A particle in a polyiamond of 39 triangles

·· ▲A ▼B ▲C ▼D ▲E ▼F ▲G ··
·· ▼H ▲I ▼J ▲K ▼L ▲M ▼N ··
·· ▲O ▼P ▲Q ▼R ▲S ▼T ▲U ··
▲V ▼W ▲X ▼Y ▲Z ▼a ▲b ▼c ▲d
▼e ▲f ▼g ▲h ▼i ▲j ▼k ▲l ··
·· ▼m ·· ·· ·· ·· ·· ·· ··

These equilateral triangles of side 1 are joined along their common edges. Bound the lowest eigenvalue λ₁ of the continuum −∇² with hard walls. How fast do the bounds converge?

Bounds are rounded outwards (lower ones down, upper ones up), and the tabulated levels μ are rounded down. Gaps and errors come from the printed numbers.

The area is 39√3/4, so Faber–Krahn gives λ₁ ≥ 1.075. Along the three lattice directions, chord lengths ℓ are at most (6, 5, 5) in Y; (5, 5, 5) in Z and a; (6, 5, 4) in K, Q and R. Each chord costs at least π²/ℓ², |∇ψ|² is 2/3 of the three squared derivatives' sum, and no triangle, listed or not, has a smaller Σ1/ℓ² than the first, so λ₁ ≥ (2π²/3)(1/36 + 1/25 + 1/25) ≥ 0.7091.

Crouzeix–Raviart functions are linear on each triangle and match only at edge midpoints. Their lowest level μ obeys μu = 16u − 4s, where s sums u over the other edges of an edge's two triangles. By Collatz–Wielandt, the largest s/u for any positive u on the 49 inner edges bounds μ from below:

edge | u | s | s/u ≤
AB | 10 | 12 + 23 = 35 | 3.500
AH | 12 | 10 + 33 = 43 | 3.584
BC | 23 | 10 + 26 + 47 = 83 | 3.609
CD | 26 | 23 + 47 + 26 = 96 | 3.693
CJ | 47 | 23 + 26 + 55 + 69 = 173 | 3.681
DE | 26 | 26 + 23 + 47 = 96 | 3.693
EF | 23 | 26 + 47 + 10 = 83 | 3.609
EL | 47 | 26 + 23 + 69 + 55 = 173 | 3.681
FG | 10 | 23 + 12 = 35 | 3.500
GN | 12 | 10 + 33 = 43 | 3.584
HI | 33 | 12 + 55 + 55 = 122 | 3.697
IJ | 55 | 47 + 33 + 55 + 69 = 204 | 3.710
IP | 55 | 33 + 55 + 43 + 73 = 204 | 3.710
JK | 69 | 47 + 55 + 69 + 85 = 256 | 3.711
KL | 69 | 47 + 69 + 85 + 55 = 256 | 3.711
KR | 85 | 69 + 69 + 89 + 88 = 315 | 3.706
LM | 55 | 47 + 69 + 33 + 54 = 203 | 3.691
MN | 33 | 12 + 55 + 54 = 121 | 3.667
MT | 54 | 55 + 33 + 71 + 41 = 200 | 3.704
OP | 43 | 55 + 30 + 73 = 158 | 3.675
OW | 30 | 43 + 23 + 45 = 111 | 3.700
PQ | 73 | 55 + 43 + 89 + 83 = 270 | 3.699
QR | 89 | 85 + 73 + 83 + 88 = 329 | 3.697
QY | 83 | 73 + 89 + 68 + 77 = 307 | 3.699
RS | 88 | 85 + 89 + 71 + 80 = 325 | 3.694
ST | 71 | 54 + 88 + 80 + 41 = 263 | 3.705
Sa | 80 | 88 + 71 + 75 + 63 = 297 | 3.713
TU | 41 | 54 + 71 + 27 = 152 | 3.708
Uc | 27 | 41 + 40 + 19 = 100 | 3.704
VW | 23 | 30 + 10 + 45 = 85 | 3.696
Ve | 10 | 23 + 13 = 36 | 3.600
WX | 45 | 30 + 23 + 68 + 46 = 167 | 3.712
XY | 68 | 83 + 45 + 46 + 77 = 251 | 3.692
Xg | 46 | 45 + 68 + 27 + 29 = 169 | 3.674
YZ | 77 | 83 + 68 + 75 + 58 = 284 | 3.689
Za | 75 | 80 + 77 + 58 + 63 = 278 | 3.707
Zi | 58 | 77 + 75 + 32 + 31 = 215 | 3.707
ab | 63 | 80 + 75 + 40 + 39 = 234 | 3.715
bc | 40 | 27 + 63 + 39 + 19 = 148 | 3.700
bk | 39 | 63 + 40 + 24 + 17 = 144 | 3.693
cd | 19 | 27 + 40 = 67 | 3.527
ef | 13 | 10 + 27 + 11 = 48 | 3.693
fg | 27 | 46 + 13 + 11 + 29 = 99 | 3.667
fm | 11 | 13 + 27 = 40 | 3.637
gh | 29 | 46 + 27 + 32 = 105 | 3.621
hi | 32 | 58 + 29 + 31 = 118 | 3.688
ij | 31 | 58 + 32 + 24 = 114 | 3.678
jk | 24 | 39 + 31 + 17 = 87 | 3.625
kl | 17 | 39 + 24 = 63 | 3.706

So μ ≥ 16 − 4×26/7 = 8/7, from ab. Liu's bound 1/λ₁ ≤ 1/μ + (0.1893h)² allows for what such functions miss on triangles of side h. With h = 1 it gives λ₁ ≥ 1.097. From above, take a continuous piecewise linear ψ with these values on the lattice with h = 1/2, where dots lie on the wall:

         ·   ·   ·   ·   ·   ·   ·
       ·   3   5   6   6   5   3   ·
     ·   3   7  10  11  10   7   3   ·
       ·   6  12  15  15  12   6   ·
         ·  11  17  19  17  10   ·
       ·   9  16  20  20  15   8   ·
     ·   7  14  19  20  18  12   5   ·
   ·   5  10  15  17  17  13   7   2   ·
 ·   3   6  10  12  13  11   7   ·   ·   ·
   ·   3   5   6   7   6   5   2   ·
     ·   1   ·   ·   ·   ·   ·   ·   ·
       ·   ·
         ·

With Σψ² = 7435 and Σψψ′ = 20447 over neighbouring pairs, λ₁ ≤ 32(22305 − 20447)/(22305 + 20447) ≤ 1.391. On finer meshes, the same two methods give:

h | edges | μ | lower | upper | gap/upper | time
1/2 | 215 | 1.28409 | 1.2694 | 1.3820 | 8.1% | 10 ms
1/4 | 898 | 1.30904 | 1.30521 | 1.34146 | 2.7% | 20 ms
1/8 | 3668 | 1.317845 | 1.31687 | 1.32906 | 0.92% | 60 ms
1/16 | 14824 | 1.3210008 | 1.320756 | 1.325027 | 0.32% | 0.9 s (also bounding λ₂ to λ₅)

Given λ₂ ≥ 2.79 from the last mesh, Lehmann–Goerisch with 2477 quartic functions narrows this to 1.322863 ≤ λ₁ ≤ 1.322878.

Against λ₁ ≈ 1.322871, halving h divides the lower bound's error by 3.03, 2.94 and 2.84 in turn, and the upper bound's by 3.18, 3.00 and 2.87. The widest corner is 300°, where ψ grows as r^(3/5), so the factor should tend to 2^(6/5) = 2.30 rather than 4.